H₇⁶⁺ as a centred octahedron: a lower bound from the local energy, built term by term

An electron moves around these fixed nuclei, with positions (x, y, z) in bohr:
  1: charge 1 at (0, 0, 0)
  2: charge 1 at (2.8, 0, 0)
  3: charge 1 at (0, 2.8, 0)
  4: charge 1 at (−2.8, 0, 0)
  5: charge 1 at (0, −2.8, 0)
  6: charge 1 at (0, 0, 2.8)
  7: charge 1 at (0, 0, −2.8)
E is the ground-state energy. In atomic units, without the constant repulsion between the nuclei, H = −∇²/2 + V, where V is the sum over the nuclei of −(charge)/(distance from the nucleus). Write Δ for ∇².
A variational calculation with many Gaussians gives E ≈ −2.6414 (computed). The task is to prove a lower bound without a basis set.

Terms that are alike share a coefficient, and are written as sums:
  Σ is over all the nuclei
  Σ_A is over nucleus 1
  Σ_B is over nuclei 2, 3, 4, 5, 6 and 7
  Σ_K is over the pairs (1, 2), (1, 3), (1, 4), (1, 5), (1, 6) and (1, 7), 2.8 apart
  Σ_L is over the pairs (2, 3), (2, 5), (2, 6), (2, 7), (3, 4), (3, 6), (3, 7), (4, 5), (4, 6), (4, 7), (5, 6) and (5, 7), 4.0 apart
  Σ_T is over the triples (1, 2, 3), (1, 2, 5), (1, 2, 6), (1, 2, 7), (1, 3, 4), (1, 3, 6), (1, 3, 7), (1, 4, 5), (1, 4, 6), (1, 4, 7), (1, 5, 6) and (1, 5, 7)
  Σ_U is over the triples (2, 3, 6), (2, 3, 7), (2, 5, 6), (2, 5, 7), (3, 4, 6), (3, 4, 7), (4, 5, 6) and (4, 5, 7)
Inside a sum, a, b and d are the electron's distances from the first, second and third nucleus. So |∇a| = 1 and Δa = 2/a, and c = ∇a·∇b is the cosine of the angle between the directions to the two nuclei. Also r² = x² + y² + z².

The local energy of φ = exp(−S) is
  W = Hφ/φ = V + ΔS/2 − |∇S|²/2.
For any state ψ, integration by parts gives ⟨ψ|H − W|ψ⟩ = ∫|∇ψ − ψ∇φ/φ|²/2 ≥ 0, so E ≥ inf W (Barta's inequality). Here S must be finite inside the region. It may have cusps, but no kink across a surface, which would add a delta function to W. W is concave in the coefficients of S, so optimizing them is a convex problem with one constraint for each configuration, and only a few constraints are active. Adding a multiple of f to S changes W at the rate Δf/2 − ∇S·∇f. It can raise the best bound by at most its coefficient times the sum of these rates, weighted by the active constraints' Lagrange multipliers. Limits are for ε → 0⁺. Where W diverges, the constraint is that its leading coefficient is not negative, and the rates are those of that coefficient. The rates use the printed coefficients. Multipliers and optimized values are only computed. The multipliers add up to 1, apart from those where W diverges, and negligible ones are left out. “Proved” means that W ≥ the bound was verified for all configurations by interval arithmetic on boxes, with 1/r as a coordinate far away, and with each pole bounded through its coefficient. Proved bounds are rounded down, and the gaps and their percentages come from the bounds and E as printed.

Start with S = α Σ_A(a) + β Σ_B(a), a product of orbitals on all the nuclei. W's poles at the nuclei must not be negative, so α ≥ 1 and β ≥ 1. But far away all the ∇a are parallel, so |∇S|² tends to at least 49, and the best bound is only −49/2. S needs each cusp only near its own nucleus.

Each new term comes from a scan of simple ones, with additive constants sized from the variational calculation. Every candidate in turn is added, with all the coefficients roughly optimized, and one is picked by how close its bound comes to the computed E, with a penalty for a long formula. The other candidates shown are sampled afterwards, favouring those that gain, but leaving out any that beat it or nearly tie. Pairs of the candidates shown are tried too, though some may be skipped. A pair is kept only if it looks clearly better than those tried that include the term picked and have no tiny coefficient. The search also tries dropping a term that it added earlier, or changing any additive constant in it. These tries are reported only when they are adopted.

Round 1. About 110 candidates are tried for a term γf, including these:
  f = ln(2 Σ_A(exp(−a)) + Σ_B(exp(−a))).
  f = Σ_K(b/(1 + a)), Δf = Σ_K(2/(b(1 + a)) − 2b/(a(1 + a)²) − 2c/(1 + a)² + 2b/(1 + a)³).
  f = ln(2 + r²), Δf = 6/(2 + r²) − 4r²/(2 + r²)².
  f = ln(5 + r²), Δf = 6/(5 + r²) − 4r²/(5 + r²)².
  f = Σ_L(ln(5 + (a − b)²)), Δf = Σ_L(4(a − b)/(a(5 + (a − b)²)) − 4(a − b)/(b(5 + (a − b)²)) + 4(1 − c)/(5 + (a − b)²) + 8(a − b)²(c − 1)/(5 + (a − b)²)²).
  f = Σ_U(ln(a² + b² + d²)).
With all the coefficients optimized again:
  f | best γ | bound
  ln(2 Σ_A(exp(−a)) + Σ_B(exp(−a))) | −1.1 | −2.71
  Σ_K(b/(1 + a)) | −0.58 | −4.82
  ln(2 + r²) | no gain (meaning under about 1% of what is left to gain)
  ln(5 + r²) | no gain
  Σ_L(ln(5 + (a − b)²)) | −0.68 | −3.49
  Σ_U(ln(a² + b² + d²)) | no gain
Keep ln(2 Σ_A(exp(−a)) + Σ_B(exp(−a))), so that S = α Σ_A(a) + β Σ_B(a) + γ ln(2 Σ_A(exp(−a)) + Σ_B(exp(−a))).
With γ = −1.1, β = 0.12 and α = 0.07, E ≥ −2.716 is proved, which leaves a gap of 0.075 to the computed E.

Round 2. About 90 candidates are tried for a term δf, including these:
  f = Σ_L((a − b)⁴), Δf = Σ_L(8(a − b)³/a − 8(a − b)³/b + 24(1 − c)(a − b)²).
  f = Σ_L(ln(5 + (a − b)²)).
  f = Σ_L(ln(5 + ab)), Δf = Σ_L(2a/(b(5 + ab)) + 2b/(a(5 + ab)) + 2c/(5 + ab) − a²/(5 + ab)² − b²/(5 + ab)² − 2abc/(5 + ab)²).
  f = ln(Σ(a)), for which, with m for the sum, ∇m = Σ((1)∇a), Δm = Σ(2/a) and Δf = Δm/m − |∇m|²/m².
  f = ln(Σ(exp(−1.2a))), for which, with m for the sum, ∇m = Σ((−1.2 exp(−1.2a))∇a), Δm = Σ((1.44 − 2.4/a) exp(−1.2a)) and Δf = Δm/m − |∇m|²/m².
With all the coefficients optimized again:
  f | best δ | bound
  Σ_L((a − b)⁴) | −0.00045 | −2.687
  Σ_L(ln(5 + (a − b)²)) | 0.014 | −2.708
  Σ_L(ln(5 + ab)) | −0.047 | −2.712
  ln(Σ(a)) | no gain
  ln(Σ(exp(−1.2a))) | 0.66 | −2.676
Keep ln(Σ(exp(−1.2a))), so that S = α Σ_A(a) + β Σ_B(a) + γ ln(2 Σ_A(exp(−a)) + Σ_B(exp(−a))) + δ ln(Σ(exp(−1.2a))).
With δ = 0.66, γ = −2.01, β = 0.12 and α = −0.044, E ≥ −2.677 is proved, which leaves a gap of 0.036.
At the optimum, the active constraints are:
  (1) (0.76, 0.76, 0.76), 1.3 from nucleus 1: multiplier 0.57
  (2) (1.44, 0, 0), 1.4 from nuclei 1 and 2: multiplier 0.38
  (3) (3.35, 0, 0), 0.55 from nucleus 2: multiplier 0.05
  (4) (ε, 0, 0), on nucleus 1: εW → α − 0.846γ − 0.993δ − 1 (to three digits), multiplier 0.28

Round 3. About 80 candidates are tried for a term ηf, including these:
  f = Σ_U(ln(a² + b² + d²)).
  f = Σ_L((a − b)⁴).
  f = 1/(2 + r²), Δf = 8r²/(2 + r²)³ − 6/(2 + r²)².
  f = Σ_A(ln(0.5 + a²)), Δf = Σ_A(6/(0.5 + a²) − 4a²/(0.5 + a²)²).
  f = ln(2 Σ_A(exp(−2a)) + Σ_B(exp(−2a))).
One more from the sample is left out, because its weighted sum of rates is unreliable.
With all the coefficients optimized again:
  f | rates at (1), (2), (3), (4) | weighted sum | best η | bound
  Σ_U(ln(a² + b² + d²)) | 0.093, 0.27, −4.2, 0 | −0.054 | −0.043 | −2.674
  Σ_L((a − b)⁴) | 39, 98, −890, 0 | 15 | 0.00047 | −2.672
  1/(2 + r²) | 0.11, 0.082, 0.070, 0 | 0.097 | 0.10 | −2.667
  Σ_A(ln(0.5 + a²)) | −0.57, −0.36, −0.91, 0 | −0.51 | −0.022 | −2.669
  ln(2 Σ_A(exp(−2a)) + Σ_B(exp(−2a))) | 0.97, 0.90, −0.097, −2.0 | 0.33 | 0.040 | −2.669
Keep 1/(2 + r²), so that S = α Σ_A(a) + β Σ_B(a) + γ ln(2 Σ_A(exp(−a)) + Σ_B(exp(−a))) + δ ln(Σ(exp(−1.2a))) + η/(2 + r²).
With η = 0.1, δ = 0.7, γ = −2.11, β = 0.125 and α = −0.089, E ≥ −2.669 is proved, which leaves a gap of 0.028.
At the optimum, the active constraints are:
  (1) (0, 0, 1.4), 1.4 from nuclei 1 and 6: multiplier 0.44
  (2) (0.67, 0.67, 0.67), 1.2 from nucleus 1: multiplier 0.29
  (3) (0.24, 0.24, 0.24), 0.42 from nucleus 1: multiplier 0.16
  (4) (0, 3.5, 0), 0.70 from nucleus 3: multiplier 0.11

Round 4. About 80 candidates are tried for a term ζf, including these:
  f = ln(Σ(1/(0.5 + a))), for which, with m for the sum, ∇m = Σ((−1/(0.5 + a)²)∇a), Δm = Σ(2/(0.5 + a)³ − 2/(a(0.5 + a)²)) and Δf = Δm/m − |∇m|²/m².
  f = Σ_L(ab/(a + b)), Δf = Σ_L(2a/(b(a + b)) + 2b/(a(a + b)) + 2c/(a + b) − 2a(2 + c)/(a + b)² − 2b(2 + c)/(a + b)² + 4ab(1 + c)/(a + b)³).
  f = Σ_L(ln(0.5 + ab)), Δf = Σ_L(2a/(b(0.5 + ab)) + 2b/(a(0.5 + ab)) + 2c/(0.5 + ab) − a²/(0.5 + ab)² − b²/(0.5 + ab)² − 2abc/(0.5 + ab)²).
  f = ln(5 + r²).
  f = Σ_B(1/(5 + a²)), Δf = Σ_B(8a²/(5 + a²)³ − 6/(5 + a²)²).
With all the coefficients optimized again:
  f | rates at (1), (2), (3), (4) | weighted sum | best ζ | bound
  ln(Σ(1/(0.5 + a))) | 0.0083, 0.11, −0.22, 0.49 | 0.054 | 0.073 | −2.6657
  Σ_L(ab/(a + b)) | 1.25, 0.0664, 0.783, −6.84 | −0.058 | no gain
  Σ_L(ln(0.5 + ab)) | 1.5, 0.021, 1.1, −10 | −0.26 | −0.0025 | −2.6668
  ln(5 + r²) | 0.027, 0.037, 0.41, −0.64 | 0.018 | 0.14 | −2.6658
  Σ_B(1/(5 + a²)) | −0.037, 0.00052, −0.015, 0.088 | −0.0088 | −1.2 | −2.6610
Keep Σ_B(1/(5 + a²)), so that S = α Σ_A(a) + β Σ_B(a) + γ ln(2 Σ_A(exp(−a)) + Σ_B(exp(−a))) + δ ln(Σ(exp(−1.2a))) + η/(2 + r²) + ζ Σ_B(1/(5 + a²)).
With ζ = −1.2, η = 0.14, δ = 0.87, γ = −2.26, β = 0.098 and α = −0.036, E ≥ −2.662 is proved, which leaves a gap of 0.021.

Round 5. About 70 candidates are tried for a term κf, including these:
  f = Σ_T(abd/(a + b + d)²).
  f = Σ_T(abd/(a + b + d)³).
  f = ln(Σ(a)).
  f = Σ_K(b/(3 + a)), Δf = Σ_K(2/(b(3 + a)) − 2b/(a(3 + a)²) − 2c/(3 + a)² + 2b/(3 + a)³).
  f = 1/Σ(1/(0.5 + a)), for which, with m for the sum, ∇m = Σ((−1/(0.5 + a)²)∇a), Δm = Σ(2/(0.5 + a)³ − 2/(a(0.5 + a)²)) and Δf = 2|∇m|²/m³ − Δm/m².
  f = Σ_L((a − b)⁴).
  f = Σ_K(1/(a + b)), Δf = Σ_K(−2/(a(a + b)²) − 2/(b(a + b)²) + 4(1 + c)/(a + b)³).
With all the coefficients optimized again:
  f | best κ | bound
  Σ_T(abd/(a + b + d)²) | 0.049 | −2.6598
  Σ_T(abd/(a + b + d)³) | 0.24 | −2.6597
  ln(Σ(a)) | −0.19 | −2.6606
  Σ_K(b/(3 + a)) | −0.057 | −2.6603
  1/Σ(1/(0.5 + a)) | no gain
  Σ_L((a − b)⁴) | −0.00056 | −2.6568
  Σ_K(1/(a + b)) | no gain
Keep Σ_L((a − b)⁴), so that S = α Σ_A(a) + β Σ_B(a) + γ ln(2 Σ_A(exp(−a)) + Σ_B(exp(−a))) + δ ln(Σ(exp(−1.2a))) + η/(2 + r²) + ζ Σ_B(1/(5 + a²)) + κ Σ_L((a − b)⁴).
With κ = −0.0006, ζ = −1.9, η = 0.24, δ = 0.2, γ = −0.73, β = 0.07 and α = 0.601, E ≥ −2.6571 is proved, which leaves a gap of 0.016.
At the optimum, the active constraints are:
  (1) (0.6, 0.6, 1.4), 1.6 from nuclei 1 and 6: multiplier 0.68
  (2) (0.23, 0.23, 0.23), 0.40 from nucleus 1: multiplier 0.22
  (3) (0.9, 0.9, 0.9), 1.6 from nucleus 1: multiplier 0.07
  (4) (0.3, 3, 0.3), 0.47 from nucleus 3: multiplier 0.03

Round 6. Try other constants in the term 1/(2 + r²), written as 1/(k + r²):
  k = 0.3: −2.6705
  k = 1: −2.6647
  k = 5: −2.6525
  k = 10: −2.6554
Keep k = 5, so that S = α Σ_A(a) + β Σ_B(a) + γ ln(2 Σ_A(exp(−a)) + Σ_B(exp(−a))) + δ ln(Σ(exp(−1.2a))) + η/(5 + r²) + ζ Σ_B(1/(5 + a²)) + κ Σ_L((a − b)⁴).
With κ = −0.0007, ζ = −2.5, η = 1.2, δ = 0.26, γ = −0.744, β = 0.0715 and α = 0.6294, E ≥ −2.6529 is proved, which leaves a gap of 0.012.
At the optimum, the active constraints are:
  (1) (0.8, 0.8, 0.8), 1.4 from nucleus 1: multiplier 0.56
  (2) (0.25, 0.25, 0.25), 0.43 from nucleus 1: multiplier 0.22
  (3) (1.8, 0, 0), 1.0 from nucleus 2: multiplier 0.13
  (4) (3.7, 0, 0), 0.90 from nucleus 2: multiplier 0.07
  (5) (0, 0, 2.4), 0.40 from nucleus 6: multiplier 0.02

Round 7. About 45 candidates are tried for a term νf, including these:
  f = Σ_L(ln(5 + (a − b)²)).
  f = Σ_L(ln(a + b)), Δf = Σ_L(2/(a(a + b)) + 2/(b(a + b)) − 2(1 + c)/(a + b)²).
  f = Σ_U(abd/(a + b + d)²).
  f = Σ_B(ln(0.3 + a)), Δf = Σ_B(2/(a(0.3 + a)) − 1/(0.3 + a)²).
With all the coefficients optimized again:
  f | rates at (1), (2), (3), (4), (5) | weighted sum | best ν | bound
  Σ_L(ln(5 + (a − b)²)) | 0.21, 3.1, −2.3, −1.0, −3.4 | 0.36 | 0.020 | −2.6502
  Σ_L(ln(a + b)) | −0.12, 0.81, 0.85, −3.7, 2.8 | 0.019 | 0.025 | −2.6522
  Σ_U(abd/(a + b + d)²) | −0.082, 0.0021, 0.56, −1.2, 1.9 | −0.019 | −0.11 | −2.6518
  Σ_B(ln(0.3 + a)) | −0.108, 0.268, 0.656, −2.17, 2.77 | −0.013 | no gain
Keep Σ_L(ln(5 + (a − b)²)), so that S = α Σ_A(a) + β Σ_B(a) + γ ln(2 Σ_A(exp(−a)) + Σ_B(exp(−a))) + δ ln(Σ(exp(−1.2a))) + η/(5 + r²) + ζ Σ_B(1/(5 + a²)) + κ Σ_L((a − b)⁴) + ν Σ_L(ln(5 + (a − b)²)).
With ν = 0.02, κ = −0.0006, ζ = −3.2, η = 1.8, δ = 0.3, γ = −0.892, β = 0.0616 and α = 0.5467, E ≥ −2.6504 is proved, which leaves a gap of 0.0090.
At the optimum, the active constraints are:
  (1) (0.6, 1.45, 0.61), 1.6 from nucleus 3: multiplier 0.44
  (2) (0.28, 0.28, 0.28), 0.48 from nucleus 1: multiplier 0.3
  (3) (1.4, 0.9, 0), 1.7 from nuclei 1 and 2: multiplier 0.21
  (4) (0, 3.8, 0), 1.0 from nucleus 3: multiplier 0.04
  (5) (0, 0, 2.56), 0.24 from nucleus 6: multiplier 0.01

Round 8. About 40 candidates are tried for a term τf, including these:
  f = Σ_B(1/(2 + a²)), Δf = Σ_B(8a²/(2 + a²)³ − 6/(2 + a²)²).
  f = ln(2 Σ_A(exp(−2a)) + Σ_B(exp(−2a))).
  f = Σ_K(1/(a + b)).
One more from the sample is left out, because its weighted sum of rates is unreliable.
With all the coefficients optimized again:
  f | rates at (1), (2), (3), (4), (5) | weighted sum | best τ | bound
  Σ_B(1/(2 + a²)) | 0.0035, 0.0086, 0.0088, 0.31, −0.67 | 0.012 | 0.38 | −2.6471
  ln(2 Σ_A(exp(−2a)) + Σ_B(exp(−2a))) | 1.26, −1.95, 1.31, 1.54, −7.84 | 0.23 | 0.014 | −2.6482
  Σ_K(1/(a + b)) | 0.213, −0.445, 0.219, 0.339, −0.611 | 0.014 | 0.11 | −2.6496
Keep Σ_B(1/(2 + a²)), so that S = α Σ_A(a) + β Σ_B(a) + γ ln(2 Σ_A(exp(−a)) + Σ_B(exp(−a))) + δ ln(Σ(exp(−1.2a))) + η/(5 + r²) + ζ Σ_B(1/(5 + a²)) + κ Σ_L((a − b)⁴) + ν Σ_L(ln(5 + (a − b)²)) + τ Σ_B(1/(2 + a²)).
With τ = 0.4, ν = 0.022, κ = −0.00053, ζ = −4.2, η = 1.83, δ = 0.28, γ = −0.971, β = 0.0656 and α = 0.4575, E ≥ −2.6473 is proved, which leaves a gap of 0.0059.

In all, S = 0.4575 Σ_A(a) + 0.0656 Σ_B(a) − 0.971 ln(2 Σ_A(exp(−a)) + Σ_B(exp(−a))) + 0.28 ln(Σ(exp(−1.2a))) + 1.83/(5 + r²) − 4.2 Σ_B(1/(5 + a²)) − 0.00053 Σ_L((a − b)⁴) + 0.022 Σ_L(ln(5 + (a − b)²)) + 0.4 Σ_B(1/(2 + a²))
gives E ≥ −2.6473. The gap is 0.22% of the binding energy, −E.